The best order of 8 unequal parallel dipoles in a linear harmonic trap

8 classical particles move on the x axis: 5 of kind A (moment q = 1, trap energy 0.5x²), 2 of kind B (moment q = 1, trap energy 2x²) and 1 of kind C (moment q = 4, trap energy 0.5x²). A pair at distance r adds qq′/r³. Find the order in the ground state, and enclose its energy E₀.

Bounds, including the cost of other orders, are rounded outwards (lower ones down, upper ones up), and the closest rival's energy down and its slack up. Percentages come from the printed bounds.

Clusters first. Write each trap energy as kx²/2. The k total 14, so Lagrange's identity bounds the trap energy below by Σ_pairs kk′r²/28, and each pair can be minimized alone.
pair | number | energy | best r | minimum
AA | 10 | (1/28)r² + 1/r³ | 2.112 | 0.2655
AB | 10 | (1/7)r² + 1/r³ | 1.6 | 0.6099
AC | 5 | (1/28)r² + 4/r³ | 2.787 | 0.4622
BB | 1 | (4/7)r² + 1/r³ | 1.213 | 1.4011
BC | 2 | (1/7)r² + 4/r³ | 2.112 | 1.0618
So E₀ ≥ 14.58. The sum of a triple's three such pair energies has the minimum (certified as below) AAA 1.052 (×10), ABA 1.594 (×20), AAC 1.458 (×10), ABB 3.032 (×5), ABC 2.220 (×10), BBC 3.956 (×1). Each pair lies in 6 triples, and dividing the total by 6 gives E₀ ≥ 16.38. The 70 clusters of 4, divided by 15, give 19.56. The 56 clusters of 5, divided by 20, give 22.43.

In a fixed order each pair energy is convex in x′ − x, so it lies above its tangent at trial positions, a constant force 3qq′/r⁴. The particles then decouple. With G the net force on one from the others, minimizing kx²/2 − Gx gives E ≥ E_trial − Σ (kx − G)²/(2k) for that whole order. Take AAABBAAC at −3.19, −2.18, −1.28, −0.43, 0.37, 1.22, 2.12, 3.54. For each later particle, a row gives the distance, the pair energy and the force on that particle.
A₁ | 1.01, 0.9706, 2.883 | 1.91, 0.1435, 0.225 | 2.76, 0.0476, 0.052 | 3.56, 0.0222, 0.019 | 4.41, 0.0117, 0.008 | 5.31, 0.0067, 0.004 | 6.73, 0.0131, 0.006
A₂ | 0.9, 1.3717, 4.572 | 1.75, 0.1866, 0.32 | 2.55, 0.0603, 0.071 | 3.4, 0.0254, 0.022 | 4.3, 0.0126, 0.009 | 5.72, 0.0214, 0.011
A₃ | 0.85, 1.6283, 5.747 | 1.65, 0.2226, 0.405 | 2.5, 0.064, 0.077 | 3.4, 0.0254, 0.022 | 4.82, 0.0357, 0.022
B₄ | 0.8, 1.9531, 7.324 | 1.65, 0.2226, 0.405 | 2.55, 0.0603, 0.071 | 3.97, 0.0639, 0.048
B₅ | 0.85, 1.6283, 5.747 | 1.75, 0.1866, 0.32 | 3.17, 0.1256, 0.119
A₆ | 0.9, 1.3717, 4.572 | 2.32, 0.3203, 0.414
A₇ | 1.42, 1.397, 2.951
particle | G | kx | slack
A₁ | −3.197 | −3.19 | 2.5×10⁻⁵
A₂ | −2.122 | −2.18 | 0.0017
A₃ | −1.476 | −1.28 | 0.019
B₄ | −1.729 | −1.72 | 1.0×10⁻⁵
B₅ | 1.633 | 1.48 | 0.0029
A₆ | 1.273 | 1.22 | 0.0014
A₇ | 2.047 | 2.12 | 0.0027
C₈ | 3.571 | 3.54 | 0.00048
The rows' pair energies sum to 1.2154 + 1.678 + 1.976 + 2.2999 + 1.9405 + 1.692 + 1.397, and the trap adds 18.1843. The minimum for AAABBAAC is therefore in [30.354, 30.384].

trial for AAABBAAC | lower | upper | gap/E₀
equal spacing 1 from −3.5, matched to the equilibrium | −82 | 34 | 382%
equilibrium rounded to 0.1 | 27.8 | 30.5 | 8.9%
equilibrium rounded to 0.01 | 30.354 | 30.384 | 0.099%
equilibrium rounded to 0.001 | 30.38200 | 30.38244 | 0.0014%
Measured from the final upper bound, the cluster bounds leave 52%, 46%, 36% and 26%.

The closest rival, AAAABBAC, taken at −3.48, −2.49, −1.61, −0.79, 0.02, 0.83, 1.76, 3.22, has the unbalanced forces 0.016, 0.131, −0.332, 0.32, −0.001, −0.175, 0.044, −0.011, so it can't go below its energy less its slack, 31.391 − 0.120 = 31.271. Certifying all 84 orders (up to reflection) at their equilibria, in interval arithmetic, took 0.2 s. The table has the lowest 14 and the highest two.
rank | order | spacings | E, at least
1 | AAABBAAC | 1.01, 0.90, 0.85, 0.80, 0.85, 0.90, 1.42 | 30.38242
2 | AAAABBAC | 0.99, 0.87, 0.83, 0.81, 0.81, 0.93, 1.46 | 31.38
3 | AABBAAAC | 1.04, 0.93, 0.81, 0.80, 0.82, 0.88, 1.40 | 31.67
4 | AAABABAC | 1.00, 0.89, 0.84, 0.78, 0.79, 0.92, 1.44 | 32.07
5 | AABABAAC | 1.03, 0.92, 0.78, 0.78, 0.84, 0.89, 1.41 | 32.21
6 | AAABBACA | 1.01, 0.89, 0.85, 0.80, 0.85, 1.24, 1.35 | 33.07
7 | AAAABBCA | 0.99, 0.87, 0.82, 0.81, 0.81, 1.28, 1.38 | 33.86
8 | AABAABAC | 1.02, 0.91, 0.77, 0.76, 0.77, 0.91, 1.43 | 34.22
9 | AAAABABC | 0.98, 0.87, 0.82, 0.80, 0.78, 0.80, 1.51 | 34.36
10 | AABBAACA | 1.04, 0.93, 0.80, 0.80, 0.82, 1.21, 1.32 | 34.57
11 | AAABBCAA | 1.01, 0.89, 0.85, 0.80, 1.17, 1.21, 0.99 | 34.61
12 | AAABABCA | 1.00, 0.88, 0.84, 0.78, 0.79, 1.26, 1.36 | 34.64
13 | AAAAABBC | 0.97, 0.86, 0.81, 0.78, 0.77, 0.82, 1.53 | 34.76
14 | ABABAAAC | 1.08, 0.79, 0.78, 0.79, 0.81, 0.87, 1.39 | 34.79
83 | BAAAACAB | 0.74, 0.72, 0.71, 0.71, 0.99, 1.00, 0.74 | 62.35
84 | BAAACAAB | 0.74, 0.72, 0.71, 0.98, 0.99, 0.73, 0.74 | 62.88
The first equilibrium's energy is at most 30.38243. So 30.38242 ≤ E₀ ≤ 30.38243, and the ground state is AAABBAAC. Any inequivalent order costs at least 0.99 more, about 3.3% of E₀.